Blume–Emery–Griffiths model on the close-packed bilayer, with J₁, J₁′, J₂, J₃, K₁ and D

The infinite close-packed bilayer consists of the integer points (x, y, z) with z = 0 or 1 and x − y ≡ z mod 3, with metric R² = x² + xy + y² + 2z². Each site has a spin S = 0 or ±1, and H = Σ J SᵢSⱼ + Σ K Sᵢ²Sⱼ² + Σ D Sᵢ², counting each pair once, with couplings labelled by symmetry class.

class | R² | example | pairs per site
1 | 3 | (0,0,0) to (1,1,0), Δz = 0 | 3
1′ | 3 | (0,0,0) to (1,0,1), Δz = ±1 | 3/2
2 | 6 | (0,0,0) to (0,2,1) | 3/2
3 | 9 | (0,0,0) to (3,0,0), Δz = 0 | 3

Bound the ground-state energy per site, E₀, for (J₁, J₁′, J₂, J₃, K₁, D) = (−8, 7, −5, 5, −8, 15), (4, 2, 3, 1, 2, 5), (5, −3, 1, −2, −2, 1) and (10, 6, 2, 2, 8, 5).

With spatial averages Q = ⟨S²⟩, C = ⟨SᵢSⱼ⟩ and X = ⟨Sᵢ²Sⱼ²⟩, the energy per site is E = 3J₁C₁ + (3/2)J₁′C₁′ + (3/2)J₂C₂ + 3J₃C₃ + 3K₁X₁ + DQ. An inequality that holds in every state of a small cluster can be averaged over all the cluster's symmetry images. That makes it a linear constraint on these moments in any configuration, periodic or not. Below, a, b, c, … are the values on a cluster's sites, in order, and brackets give the classes of their pairs. Each step adds a constraint that the last optimum violates, and minimizes E again. The steps were picked from a wider search, with the final certificate known.

For (−8, 7, −5, 5, −8, 15), E = 15Q − 24C₁ + (21/2)C₁′ − (15/2)C₂ + 15C₃ − 24X₁. Term by term, E ≥ −81 at the moments (Q, C₁, C₁′, C₂, C₃, X₁) = (0, 1, −1, 1, −1, 1).
On the pair a (0,0,0), b (1,1,0) [in class 1], the integer N = b−a has ⟨N⟩ = 0 and ⟨N²⟩ = 2Q − 2C₁, so N(N−1) ≥ 0 gives L₁ = Q − C₁ ≥ 0. It was −1 at the last optimum; now linear programming gives E ≥ −66 at (1, 1, −1, 1, −1, 1).
On the triangle a (0,0,0), b (3,0,0), c (1,1,0) [ac, bc in class 1; ab in 3], (2c−a−b)(2c−a−b−1) ≥ 0 gives L₂ = 3Q − 4C₁ + C₃ ≥ 0. It was −2; now E ≥ −54 at (1, 1/2, −1, 1, −1, 1).
On (0,0,0), (1,1,0), (0,2,1) [ab in 1; bc in 1′; ac in 2], (b+c−2a)(b+c−2a−1) ≥ 0 gives L₃ = 3Q − 2C₁ + C₁′ − 2C₂ ≥ 0. It was −1; now E ≥ −201/4 at (1, 1/2, −1, 1/2, −1, 1).
On the sites of L₂, a² + c² + ab − ac − bc − a²c² ≥ 0 in all 3³ states, so L₄ = 2Q − 2C₁ + C₃ − X₁ ≥ 0. It was −1; now E ≥ −42 at (1, 0, −1, 1, −1, 1).
On the sites of L₃, a² + b² − ab − ac + bc − a²b² ≥ 0 in all 3³ states, so L₅ = 2Q − C₁ + C₁′ − C₂ − X₁ ≥ 0. It was −1; now E ≥ −69/2 at (1, 0, −1, 0, −1, 1).
On (0,0,0), (3,0,0), (0,3,0) [all pairs in class 3], ab + ac + bc ≥ −1 in all 3³ states, so L₆ = 1 + 3C₃ ≥ 0. It was −2; now E ≥ −30 at (1, 1/3, −1, −1/3, −1/3, 1).
On (0,0,0), (1,1,0), (1,0,1) [ab in 1; ac, bc in 1′], a² + b² + ab + ac + bc − a²b² ≥ 0 in all 3³ states, so L₇ = 2Q + C₁ + 2C₁′ − X₁ ≥ 0. It was −2/3; now E ≥ −29 at (1, 1/3, −2/3, 0, −1/3, 1).
The certificate is E + 29 = 9L₄ + (15/2)L₅ + 2L₆ + (3/2)L₇ + 21(1 − Q) + 6(1 − X₁), in which no term is negative. From above, a search of periodic cells suggests S = −1 where x − y + z ≡ 0, 1 mod 4; otherwise S = +1 (8-site cell). Per cell SᵢSⱼ sums to 8 over 24, −8 over 12, 0 over 12 and −8 over 24 pairs, which matches the optimum, so E₀ = −29.
Relative to the ordering energy (a uniformly random configuration’s energy minus this one’s), −2/3 + 29 = 85/3, the gap went 184%, 131%, 88%, 75%, 46%, 19%, 3.5%, 0, and dropping one constraint reopens it to 21% (L₄), 22% (L₅), 14% (L₆) or 3.5% (L₇). For general couplings the multipliers are (3J₁′ + 9J₂ − 12J₁)/8 on L₄, −3J₂/2 on L₅, (4J₁ − J₁′ − 3J₂ + 8J₃)/8 on L₆, (3J₁′ + 3J₂)/4 on L₇, (9J₁′ + 3J₂ − 12J₁ − 4D)/4 on (1 − Q) and (12J₁ − 9J₁′ − 3J₂ − 24K₁)/8 on (1 − X₁). Varying K₁ alone, the proof holds for K₁ ≤ −6.

For (4, 2, 3, 1, 2, 5), E = 5Q + 12C₁ + 3C₁′ + (9/2)C₂ + 3C₃ + 6X₁. With L₁ to L₇, E ≥ −16 at (0, −1, 1/2, −1, −1/3, 0).
On the sites of L₁, ab + a²b² ≥ 0 in all 3² states, so L₈ = C₁ + X₁ ≥ 0. It was −1; now E ≥ −17/2 at (0, −1, 1, −1, −1/3, 1).
On (0,0,0), (0,2,1) [in class 2], a² + b² + 2ab ≥ 0 in all 3² states, so L₉ = Q + C₂ ≥ 0. It was −1; now E ≥ −13/2 at (1, −1, 0, −1, −1/3, 1).
On the square a (0,0,0), b (1,1,0), c (−1,1,1), d (0,2,1), add these lines, whose means follow the arrows:
  a² + b² + c² + d² → 4Q
  2(ab + cd) → 4C₁
  2(ac + bd) → 4C₁′
  2(ad + bc) → 4C₂
Over 3⁴ states the least sum is 0, so L₁₀ = Q + C₁ + C₁′ + C₂ ≥ 0. It was −1; now E ≥ −4 at (0, −1, 1, 0, −1/3, 1).
On the centred triangle a (0,0,0), b (3,0,0), c (1,1,0), d (0,3,0) [ac, bc, cd in 1; ab, ad, bd in 3], a² + b² + d² + 2ab + ac + 2ad + bc + 2bd + cd ≥ 0 in all 3⁴ states, so L₁₁ = Q + C₁ + 2C₃ ≥ 0. It was −5/3; now E ≥ −5/2 at (1, −1, 1, −1, 0, 1).
On the regular tetrahedron a (2,−1,0), b (0,0,0), c (1,1,0), d (1,0,1) [ab, ac, bc in 1; ad, bd, cd in 1′], a² + b² + c² + 2ab + 2ac − ad + 2bc − bd − cd ≥ 0 in all 3⁴ states, so L₁₂ = Q + 2C₁ − C₁′ ≥ 0. It was −2; now E ≥ −3/2 at (1, −1/3, 1/3, −1, −1/3, 1/3).
On (0,0,0), (1,1,0), (−1,2,0) [all pairs in class 1], −a² − b² − c² + a²b² + a²c² + b²c² ≥ −1 in all 3³ states, so L₁₃ = 1 − 3Q + 3X₁ ≥ 0. It was −1; now E ≥ −3/4 at (1/2, −1/6, 1/6, −1/2, −1/6, 1/6).
The certificate is E + 3/4 = (15/4)L₈ + (1/4)L₉ + (17/4)L₁₀ + (3/2)L₁₁ + (5/4)L₁₂ + (3/4)L₁₃. Take S = −1 at (0,0,0), (1,0,1); S = +1 at (3,0,0), (0,2,1); otherwise S = 0, with periods (2,2,0), (−2,4,0) (8-site cell). Per cell SᵢSⱼ sums to −4 over 24, 2 over 12, −6 over 12 and −4 over 24 pairs, which matches the optimum, so E₀ = −3/4.
Relative to the ordering energy, 6 + 3/4 = 27/4, the gap went 226%, 115%, 85%, 48%, 26%, 11%, 0, and dropping one constraint reopens it to 13% (L₈), 1.2% (L₉), 63% (L₁₀), 7.4% (L₁₁), 26% (L₁₂) or 11% (L₁₃). The simpler choice of S = 0 everywhere has moments (0, 0, 0, 0, 0, 0), so the certificate's nonzero term is L₁₃ = 1, and it lies (3/4)·1 = 3/4 above the lower bound.

For (5, −3, 1, −2, −2, 1), E = Q + 15C₁ − (9/2)C₁′ + (3/2)C₂ − 6C₃ − 6X₁. With L₁ to L₁₃, E ≥ −97/5 at (1, −3/5, −1/5, −1/5, 1, 1).
On the sites of L₁₃, 2a² + 2b² + 2c² + 3ab + 3ac + 3bc − a²b² − a²c² − b²c² ≥ 0 in all 3³ states, so L₁₄ = 2Q + 3C₁ − X₁ ≥ 0. It was −4/5; now E ≥ −19 at (1, −1/3, 1/3, −1, 1, 1).
On (0,0,0), (3,0,0), (1,0,1) [ac in 1′; bc in 2; ab in 3], (2b+c−3a)(2b+c−3a−1) ≥ 0 gives L₁₅ = 7Q − 3C₁′ + 2C₂ − 6C₃ ≥ 0. It was −2; now E ≥ −35/2 at (1, −1/3, 1/3, 0, 1, 1).
On the sites of L₁₅, −ab − ac + bc ≥ −1 in all 3³ states, so L₁₆ = 1 − C₁′ + C₂ − C₃ ≥ 0. It was −1/3; now E ≥ −17 at (1, −1/3, 1/3, 1/3, 1, 1).
On a (0,0,0), b (1,1,0), c (−1,2,0), d (1,0,1), e (0,2,1) [ab, ac, bc, de in 1; ad, bd, be, ce in 1′; ae, cd in 2], N = 2a+b+c−2d−2e has ⟨N⟩ = 0 and ⟨N²⟩ = 14Q + 18C₁ − 20C₁′ − 12C₂, so N(N−1) ≥ 0 gives L₁₇ = 7Q + 9C₁ − 10C₁′ − 6C₂ ≥ 0. It was −4/3; now E ≥ −67/4 at (1, −1/3, 1/4, 1/4, 1, 1).
On the regular octahedron a (0,0,0), b (1,1,0), c (−1,2,0), d (1,0,1), e (−1,1,1), f (0,2,1) [ab, ac, bc, de, df, ef in 1; ad, ae, bd, bf, ce, cf in 1′; af, be, cd in 2], N = d+e+f−a−b−c has ⟨N⟩ = 0 and ⟨N²⟩ = 6Q + 12C₁ − 12C₁′ − 6C₂, so N(N−1) ≥ 0 gives L₁₈ = Q + 2C₁ − 2C₁′ − C₂ ≥ 0. It was −5/12; now E ≥ −49/3 at (1, −1/3, 1/9, 1/9, 1, 1).
The certificate is E + 49/3 = (13/3)L₁₄ + (5/2)L₁₆ + L₁₈ + (26/3)(1 − Q) + (7/2)(1 − C₃) + (5/3)(1 − X₁). Take S = +1 where x ≡ 0 mod 3; otherwise S = −1 (6-site cell). Per cell SᵢSⱼ sums to −6 over 18, 1 over 9, 1 over 9 and 18 over 18 pairs, which matches the optimum, so E₀ = −49/3.
Relative to the ordering energy, −2 + 49/3 = 43/3, the gap went 21%, 19%, 8.1%, 4.7%, 2.9%, 0, and dropping one constraint reopens it to 21% (L₁₄), 7.0% (L₁₆) or 2.9% (L₁₈). As C₂ = 1/9 + (2/9)L₁₄ + (2/3)L₁₆ − (1/3)L₁₈ + (1/9)(1 − Q) − (2/3)(1 − C₃) − (2/9)(1 − X₁), any configuration within ε of E₀ has 1/9 − (1/3)ε ≤ C₂ ≤ 1/9 + (4/15)ε.

For (10, 6, 2, 2, 8, 5), E = 5Q + 30C₁ + 9C₁′ + 3C₂ + 6C₃ + 24X₁. With L₁ to L₁₈, E ≥ −8/3 at (2/3, −1/3, −1/3, 0, −1/6, 1/3).
On a (2,−1,0), b (0,0,0), c (3,0,0), d (1,1,0), e (1,0,1), add:
  2(b² + e²) → 4Q
  2(ab + bd) + ac + ad + cd → 7C₁
  4be + 2(ae + de) → 8C₁′
  2ce → 2C₂
  2bc → 2C₃
  a²c² + a²d² + c²d² → 3X₁
Over 3⁵ states the least sum is 0, so L₁₉ = 4Q + 7C₁ + 8C₁′ + 2C₂ + 2C₃ + 3X₁ ≥ 0. It was −5/3; now E ≥ −1 at (2/3, −1/3, −1/18, −5/18, −1/6, 1/3).
On a (2,−1,0), b (0,0,0), c (3,0,0), d (1,1,0), e (−1,2,0), f (2,2,0), g (0,3,0), k (1,0,1), add:
  2(a² + b² + k²) − 2d² → 4Q
  3(ab + ad + bd) + 2(cd + de) + ac + be + df + dg → 17C₁
  4(ak + bk) + 2dk → 10C₁′
  2(ck + ek) → 4C₂
  4(ae + bc) + 2(af + bg + cg + ef) → 16C₃
  2(c²d² + c²f² + d²e² + e²g²) + a²b² + a²c² + a²d² + b²d² + b²e² + d²f² + d²g² → 15X₁
Over 3⁸ states the least sum is −2, so L₂₀ = 2 + 4Q + 17C₁ + 10C₁′ + 4C₂ + 16C₃ + 15X₁ ≥ 0. It was −1/3; now E ≥ −19/21 at (2/3, −1/3, −4/63, −17/63, −1/7, 1/3).
On a (2,−1,0), b (0,0,0), c (−2,1,0), d (1,1,0), e (−1,2,0), f (0,3,0), g (1,0,1), k (−1,1,1), l (0,2,1), add:
  2(a² + b² + c² + d² + e² + f²) → 12Q
  4(bd + be + de) + 2(ab + ad + bc + ce + df + ef) + gk + gl + kl → 27C₁
  2(ag + bg + bk + ck + dg + dl + ek + el + fl) → 18C₁′
  2(bl + dk + eg) → 6C₂
  2(ae + bf + cd) → 6C₃
  g²k² + g²l² + k²l² → 3X₁
Over 3⁹ states the least sum is 0, so L₂₁ = 4Q + 9C₁ + 6C₁′ + 2C₂ + 2C₃ + X₁ ≥ 0. It was −76/63; now E ≥ −25/53 at (13/53, −1/53, −2/53, −10/53, −6/53, 1/53).
On a cluster of 9 sites, optimized weights (not listed), checked on all 3⁹ states, give L₂₂ = 14Q + 25C₁ + 22C₁′ + 8C₂ + 12C₃ + 11X₁ ≥ 0. It was −28/53; now E ≥ −5/12 at (1/3, −1/18, −1/9, 1/36, −5/36, 1/18).
The certificate is E + 5/12 = (295/16)L₈ + (1/24)L₁₁ + (5/16)L₁₉ + (5/24)L₂₀ + (17/48)L₂₁ + (5/48)L₂₂. Take S = −1 where 3x + y − z ≡ 0 mod 6; S = +1 for 3; otherwise S = 0 (12-site cell). Per cell SᵢSⱼ sums to 0 over 36, −2 over 18, −2 over 18 and −4 over 36 pairs, and the moments are (1/3, 0, −1/9, −1/9, −1/9, 0), so −5/12 ≤ E₀ ≤ −1/3. The gap, (1/24)·(1/9) + (17/48)·(2/9) = 1/12, comes from L₁₁ = 1/9 and L₂₁ = 2/9. The search did not close it.
Relative to the ordering energy, 14 + 1/3 = 43/3, the gap went 16%, 4.7%, 4.0%, 0.97%, 0.58%, and dropping one constraint widens it to 19% (L₈), 0.64% (L₁₁), 1.5% (L₁₉), 1.2% (L₂₀), 3.0% (L₂₁) or 0.97% (L₂₂). The simpler choice of S = 0 everywhere has moments (0, 0, 0, 0, 0, 0), so the certificate's nonzero term is L₂₀ = 2, and it lies (5/24)·2 = 5/12 above the lower bound.

The searches whose results were kept took 2 s.